Casimir inequalities for a spin-(1, ½, 3/2, 1) Heisenberg strip with four sites, three squares and one pendant spin per cell

Each cell n ∈ ℤ has spins aₙ, bₙ, cₙ and dₙ of lengths 1, ½, 3/2 and 1 (ħ = 1), and

H = Σₙ [4 (aₙ·bₙ + aₙ·aₙ₊₁ + cₙ·dₙ + cₙ·cₙ₊₁ + dₙ·aₙ₊₁) + 3 aₙ·cₙ].

Bound the ground-state energy per cell, e, in exact rationals by adding angular momenta.

Bounds are rounded outwards (lower ones down, upper ones up), but a fraction's decimal after ≈ is rounded to the nearest. The gap and percentages come from the printed bounds, and the one after “at most” is rounded up.

Averaged over n, let x = ⟨aₙ·bₙ⟩, y = ⟨aₙ·cₙ⟩, z = ⟨aₙ·aₙ₊₁⟩, u = ⟨cₙ·dₙ⟩, v = ⟨cₙ·cₙ₊₁⟩ and w = ⟨dₙ·aₙ₊₁⟩, so that e = 4x + 3y + 4z + 4u + 4v + 4w. A block here is two groups of spins, with one coupling inside each and one between them. The pairs in a group of total length A add up to [A(A + 1) − Σs(s + 1)]/2, and groups of lengths A ≥ B have a scalar product in [−B(A + 1), AB]. A block's lowest level is a linear inequality on the means, and a linear program combines these.

Single bonds give x ≥ −1, y ≥ −5/2, z ≥ −2, u ≥ −5/2, v ≥ −15/4 and w ≥ −2, so e ≥ −4 − 15/2 − 8 − 10 − 15 − 8 = −105/2 = −52.5.

Blocks of three spins:
- a₁·(c₁ + a₂) ≥ −1×(5/2 + 1), so y + z ≥ −7/2 (the last optimum had −9/2).
- a₂·(a₁ + a₃) ≥ −1×(2 + 1), so z ≥ −3/2 (was −2).
- d₁·(c₁ + a₂) ≥ −1×(5/2 + 1), so u + w ≥ −7/2 (was −9/2).
- c₂·(c₁ + c₃) ≥ −3/2×(3 + 1), so v ≥ −3 (was −15/4).
Then e = 4x + 3(y + z) + z + 4(u + w) + 4v ≥ −4 − 21/2 − 3/2 − 14 − 12 = −42. An optimal point is x = −1, y = −2, z = −3/2, u = −9/4, v = −3, w = −5/4.

Blocks of four spins:
- a₁·(b₁ + c₁ + a₂) ≥ −1×(3 + 1), so x + y + z ≥ −4 (was −9/2).
- a₂·(d₁ + b₂ + c₂) ≥ −1×(3 + 1), so x + y + w ≥ −4 (was −17/4).
- a₂·(a₁ + b₂ + a₃) ≥ −1×(5/2 + 1), so x + 2z ≥ −7/2 (was −4).
- a₂·(d₁ + c₂ + a₃) ≥ −1×(7/2 + 1), so y + z + w ≥ −9/2 (was −19/4).
- c₂·(c₁ + d₂ + c₃) ≥ −3/2×(4 + 1), so u + 2v ≥ −15/2 (was −33/4).
Then e = (x + y + z) + (5/3)(x + y + w) + (4/3)(x + 2z) + (1/3)(y + z + w) + 2(u + 2v) + 2(u + w) ≥ −4 − 20/3 − 14/3 − 3/2 − 15 − 7 = −233/6 ≈ −38.8333. An optimal point is x = −5/6, y = −11/6, z = −4/3, u = −13/6, v = −8/3, w = −4/3.

Blocks of five spins:
- a₂·(a₁ + b₂ + c₂ + a₃) ≥ −1×(4 + 1), so x + y + 2z ≥ −5 (was −16/3).
- a₂·(d₁ + b₂ + c₂ + a₃) ≥ −1×(4 + 1), so x + y + z + w ≥ −5 (was −16/3).
- a₂·(a₁ + d₁ + b₂ + a₃) ≥ −1×(7/2 + 1), so x + 2z + w ≥ −9/2 (was −29/6).
- c₂·(c₁ + a₂ + d₂ + c₃) ≥ −3/2×(5 + 1), so y + u + 2v ≥ −9 (was −28/3).
Then e = (5/3)x + (1/3)(x + y + 2z) + (2/3)(x + y + z + w) + (4/3)(x + 2z + w) + 2(y + u + 2v) + 2(u + w) ≥ −5/3 − 5/3 − 10/3 − 6 − 18 − 7 = −113/3 ≈ −37.6667. An optimal point is x = −1, y = −5/3, z = −7/6, u = −7/3, v = −5/2, w = −7/6.

Blocks of six spins:
- a₂·(a₁ + d₁ + b₂ + c₂ + a₃) ≥ −1×(5 + 1), so x + y + 2z + w ≥ −6 (was −37/6).
Then e = 2x + (x + y + 2z + w) + (x + 2z + w) + 2(y + u + 2v) + 2(u + w) ≥ −2 − 6 − 9/2 − 18 − 7 = −75/2 = −37.5. An optimal point is x = −1, y = −3/2, z = −5/4, u = −5/2, v = −5/2, w = −1.

All two-group blocks of up to six among nine consecutive spins (ordered a₁, b₁, c₁, d₁, a₂, …), with 32 unknowns, stay at −75/2.

From above, take products of blocks in which two groups at full length are coupled to their least total spin. The projection theorem gives the moments, and a bond between blocks has their product. Periods of 1 and 2 cells were searched.
- Single spins, repeated every two cells: point a₁, d₁, b₂, c₂ up and b₁, c₁, a₂, d₂ down. Then x = −1/2, y = −3/2, z = −1, u = −3/2, v = −9/4 and w = −1, so e ≤ −59/2 = −29.5.
- Pairs: nothing lower was found.
- Up to five spins: nothing lower was found.

Numerically, locally translation-invariant density matrices on 7 spins certify e ≥ −37.963 (0.8 s for the best cluster tried), and a matrix-product state of bond dimension 32 certifies e ≤ −34.358 (2 s). The gap between the rational bounds −75/2 and −59/2 is 8.00, about 23% of |e| ≈ 34.358. By the numerical bounds, the rational lower bound's own error is at most 40% of that gap.

The matrix-product state has x = −0.6829, y = −1.5958, z = −1.0736, u = −1.8941, v = −2.5004 and w = −1.2419 (uncertified). Its excess over −75/2, which includes its own error, is the sum of each inequality's slack times its multiplier:

inequality | slack | multiplier | product
x ≥ −1 | 0.3171 | 2 | 0.6342
x + y + 2z + w ≥ −6 | 0.3322 | 1 | 0.3322
x + 2z + w ≥ −9/2 | 0.4280 | 1 | 0.4280
y + u + 2v ≥ −9 | 0.5093 | 2 | 1.0186
u + w ≥ −7/2 | 0.3640 | 2 | 0.7280

These products, from the rounded means, add up to 3.1410.

With coupling J on the x, z, u, v and w bonds, e = Jx + 3y + Jz + Ju + Jv + Jw. Other blocks then matter too:
- c₁·(a₁ + d₁) ≥ −3/2×(2 + 1), so y + u ≥ −9/2.

J | optimal x, y, z, u, v, w | e ≥
0 to 3/2 | −1/2, −5/2, −1, −2, −9/4, −1 | −15/2 − (27/4)J
3/2 to 3 | −1, −2, −1, −5/2, −9/4, −1 | −6 − (31/4)J
3 to 12 | −1, −3/2, −5/4, −5/2, −5/2, −1 | −9/2 − (33/4)J